Stark shift of bromo(ethyl)silane at 60 kV/cm

Treat bromo(ethyl)silane (SMILES CC[SiH2]Br), with the dihedral Br–Si–C–C near 180°, as a rigid rotor with principal axes a, b and c, ignoring nuclear spin and any torsion or inversion (whose tunnelling can average away a component of a real dipole). Its calculated dipole (B3LYP/def2-SVPD) is 2.18 D along the a axis and 0.11 D along the b axis. With no angular momentum about the field, a state is a function of the field's direction n = (x, y, z) in the frame (a, b, c). In GHz, with its rounded rotational constants, a coupling of 0.5034 per D·kV/cm and L = −i n×∇ on the unit sphere,

H = 13.3 L_x² + 1.23 L_y² + 1.16 L_z² − 65.8x − 3.3y.

Bound its lowest eigenvalue E, and how well 60 kV/cm orients the dipole. All claims are about this model, not about experiment.

Bounds, including derived ones and any figure marked "at least", are rounded outwards (lower ones down, upper ones up), and the field term's minimum is rounded down. Gaps and percentages come from the printed bounds.

The field term alone gives E ≥ −65.8827. To use the kinetic energy, take Barta's bound E ≥ min Hψ/ψ with ψ = exp(k·n). The linear part of this local energy is (2.39k_x − 65.8)x + (14.46k_y − 3.3)y, when k_z = 0, and the rest is −13.3(n×k)_x² − 1.23(n×k)_y² − 1.16(n×k)_z². Cancelling the linear part, with k ≈ (27.5, 0.228, 0), proves E ≥ −934, worse than before. The better choice k = (4.9, 0.13, 0) has

Hψ/ψ ≈ −54.089x − 1.4202y − 0.0196x² + 1.4778xy − 27.8516y² − 29.7571z².

Add 29.758(x² + y² + z² − 1), which is zero, and complete the squares:

29.74(x + 0.02485y − 0.9094)² + 1.888(y − 0.02019)² + 0.00093z² − 54.3534.

Done in exact fractions, this gives E ≥ −54.354.

From above, k = (5.24, 0.13, 0) has |⟨n⟩| = coth 2|k| − 1/(2|k|) = 0.90460951, with |k| = 5.2416123, and energy (0.90460951/5.2416123)(1.195·5.24² + 7.23·0.13² − 65.8·5.24 − 3.3·0.13). Hence E ≤ −53.8952.

For a convergent ladder, keep the spherical harmonics up to J, and within the rest replace the field term by its minimum, about −65.8827. That lowers H and leaves only shell J + 1 coupled; higher shells lie above 1.16(J + 2)(J + 3) − 65.8827. At J = 0 the coupled levels solve E = −65.8²/[3(−63.49 − E)] − 3.3²/[3(−51.42 − E)], the rest of shell 1 lies at −51.35, and the bound is the least of all these.

J | lower | Ritz (upper) | gap/|E| | time
0 | −82 | 0 | 152% | 5 ms
1 | −78 | −36 | 78% | 5 ms
2 | −72 | −48 | 45% | 6 ms
3 | −64 | −52 | 22% | 6 ms
4 | −55.9 | −53.5 | 4.5% | 7 ms
5 | −54.04 | −53.84 | 0.37% | 8 ms
6 | −53.912 | −53.897 | 0.028% | 10 ms
7 | −53.90379 | −53.90291 | 0.0016% | 20 ms
8 | −53.903387 | −53.903344 | 8.0×10⁻⁵% | 20 ms
9 | −53.903371 | −53.903368 | 5.6×10⁻⁶% | 30 ms

So the exponentials miss E by 0.84% from below and 0.015% from above, and the ladder passes them at J = 5 and J = 6. Second-order perturbation theory, −(65.8²/2.39 + 3.3²/14.46)/3 = −604, is too low by at least 550. Harmonic libration about the field, with quanta 12.36 and 12.89, gives half their sum less 65.8827, or −53.26, too high by at least 0.64. Taken alone, the dipole along a gives [−53.866, −53.865] and the dipole along b gives [−0.24914, −0.24913]; their sum is too low by at least 0.21.

E is concave in the field, and its slope against the relative field is −√(65.8² + 3.3²)⟨cos⟩, for the angle between dipole and field. At 59.4 and 60.6 kV/cm it is at least −53.30778 and −54.49929, against at most −53.90336 midway. So (−53.30778 + 53.90336)/0.01 ≤ √(65.8² + 3.3²)⟨cos⟩ ≤ (−53.90336 + 54.49929)/0.01, and for bromo(ethyl)silane ⟨cos⟩ lies in [0.90400, 0.90454]. The last Ritz state has ⟨n⟩ = (0.904, 0.023, 0), uncertified, for a dipole along (0.999, 0.05, 0). The next eigenvalue of this H, 2.39 above E without a field, lies in [−30.72696, −30.72676] by the last row's matrices, which is 23.1764 to 23.1767 above it.

Gaps and ratios use the printed bounds unless stated. Intermediate decimals and uncertified values are each rounded from full precision. The comparisons with E use the table's best bounds, which are tighter than the worked exponentials'.